Certifying the spin gap of aniline in the Pariser–Parr–Pople model

The molecule is C₆H₇N, with the SMILES Nc1ccccc1. Its seven heavy atoms, numbered in that order, have one π orbital each, and the seven bonds are 1–2–…–7 and 2–7. The Hamiltonian is H = −t Σ hᵢⱼ + Σ εᵢnᵢ + U Σ nᵢ↑nᵢ↓ + Σ Vᵢⱼ(nᵢ − zᵢ)(nⱼ − zⱼ), where hᵢⱼ = Σσ (c†ᵢσ cⱼσ + h.c.) hops along a bond. Here t = 2.4 eV and U = 11.13 eV. The site energy εᵢ is −10 eV on nitrogen 1, and 0 elsewhere. The core charge zᵢ is 2 on atom 1, and 1 elsewhere. The geometry is idealized as flat, with bonds of 1.4 Å, regular rings and radial bonds from the rings. The last sum has each pair of atoms once. At r Å apart, Vᵢⱼ is the Mataga–Nishimoto form U/(1 + Ur/14.4) rounded to 0.01 eV, which at the shortest distances gives 5.35 eV at 1.40 Å, 3.87 eV at 2.425 Å and 3.52 eV at 2.80 Å.

For eight π electrons in this finite lattice model, E(S) is the lowest energy with total spin S. Which spin lies lowest, and by how much?

Bounds are rounded outwards (lower ones down, upper ones up). Gaps and percentages come from the rounded numbers.

The Hückel levels are −10.609, −4.654, −2.400, −2.161, 2.400, 2.554 and 4.870 eV, so eight free electrons close a shell below a gap of 4.561 eV. Atom by atom, the frontier orbitals are (0.17, −0.55, −0.33, 0.25, 0.56, 0.25, −0.33) at −2.161 eV and (0, 0, 0.50, −0.50, 0, 0.50, −0.50) at 2.400 eV.

S | multiplets | free electrons | E(S) ≤ (numerical eigenvector)
0 | 490 | −39.65 | −21.548
1 | 588 | −35.09 | −18.888
2 | 140 | −30.13 | −15.387
3 | 7 | −20.61 | −10.218

The trial states suggest Δ = E(1) − E(0) ≈ 2.660 eV, but a positive lower bound on Δ needs a lower bound on E(1) above −21.548 eV. We minimize ⟨H⟩ over moments for which ⟨A†B⟩ is a positive semidefinite matrix, and verify the dual solution in interval arithmetic. The sector enters as ⟨A†Z⟩ = 0 for Z = Σnᵢ − 8 and the total Sᶻ − S and S⁺, which annihilate a multiplet's top state. Moments are averaged over the symmetry (3↔7, 4↔6). Rung 0 draws A and B from 1, cᵢσ, nᵢ, nᵢ↑nᵢ↓, cᵢ↑cᵢ↓ and the spins Sᵢ, and each later rung adds a family, all together with adjoints, spin-rotated images and i ↔ j.

rung | added | moments | seconds | E(0) ≥ | E(1) ≥ | Δ ≥ | Δ ≤
0 | – | 99 and 178 | 0.2 | −28.771 | −24.313 | −2.765 | 9.883
1 | nᵢ↓cᵢ↑ on the 7 atoms | 136 and 252 | 0.2 | −23.397 | −20.947 | 0.601 | 4.509
2 | c†c and cc on all 21 pairs (the D, Q and G conditions) | 472 and 1124 | 6.8 | −21.782 | −18.993 | 2.555 | 2.894
3 | Sᶻᵢcⱼ↑ + S⁻ᵢcⱼ↓ on the 7 bonds | 548 and 1276 | 7.6 | −21.775 | −18.993 | 2.555 | 2.887
4 | nᵢcⱼ↑ on the 7 bonds | 684 and 1556 | 10 | −21.761 | −18.990 | 2.558 | 2.873
5 | c†ⱼ↓cᵢ↑cᵢ↓ on the 7 bonds | 872 and 1932 | 14 | −21.702 | −18.984 | 2.564 | 2.814
6 | Sᶻᵢcₖ↑ + S⁻ᵢcₖ↓ on the 8 pairs i, k two bonds apart | 1130 and 2506 | 25 | −21.654 | −18.979 | 2.569 | 2.766

Rung 1 is the first to prove Δ > 0, and the last bracket is 7.4% as wide as the expected gap. For the other spins, rung 1 without the condition on S⁺ gives E(S) ≥ −16.760 eV for all S ≥ 2. So the ground state is a singlet, and these bounds put every other spin at least 2.569 eV higher. Here the sectors are small enough for verified Cholesky factorizations of H − E. With the numerical eigenvectors they give −21.5486 ≤ E(0) ≤ −21.5485 eV and −18.8883 ≤ E(1) ≤ −18.8882 eV, so 2.6602 ≤ Δ ≤ 2.6604 eV. The differences of each rung's two lower bounds, 2.450, 2.789, 2.782, 2.771, 2.718 and 2.675 eV from rung 1 on, are only estimates. At rung 5, a rotation-invariant mixture with only ⟨S²⟩ ≥ 2 has 872 moments and gives E(1) ≥ −20.198 eV, a loss of 1.214 eV. Keeping Sᶻ = 1 but dropping the condition on S⁺ gives −18.987 eV, a loss of 0.003 eV.

Some uncertified moments at rung 6, beside the symmetry-averaged trial states', are:

moment | S = 0, optimum | S = 0, trial | S = 1, optimum | S = 1, trial
⟨Sᶻ₁⟩ | 0.000 | 0.000 | 0.063 | 0.059
⟨Sᶻ₂⟩ | 0.000 | 0.000 | 0.187 | 0.194
⟨Sᶻ₃⟩ | 0.000 | 0.000 | 0.151 | 0.148
⟨Sᶻ₄⟩ | 0.000 | 0.000 | 0.127 | 0.123
⟨Sᶻ₅⟩ | 0.000 | 0.000 | 0.194 | 0.204
⟨h₁₂⟩ | 0.726 | 0.718 | 0.740 | 0.733
⟨h₂₃⟩ | 1.140 | 1.147 | 0.781 | 0.775
⟨h₃₄⟩ | 1.229 | 1.236 | 1.037 | 1.059
⟨h₄₅⟩ | 1.207 | 1.213 | 0.882 | 0.867
electrons per orbital at −2.400 | 1.881 | 1.888 | 1.569 | 1.574
electrons per orbital at −2.161 | 1.881 | 1.892 | 1.391 | 1.382
electrons per orbital at 2.400 | 0.124 | 0.115 | 0.450 | 0.429
electrons per orbital at 2.554 | 0.143 | 0.132 | 0.637 | 0.656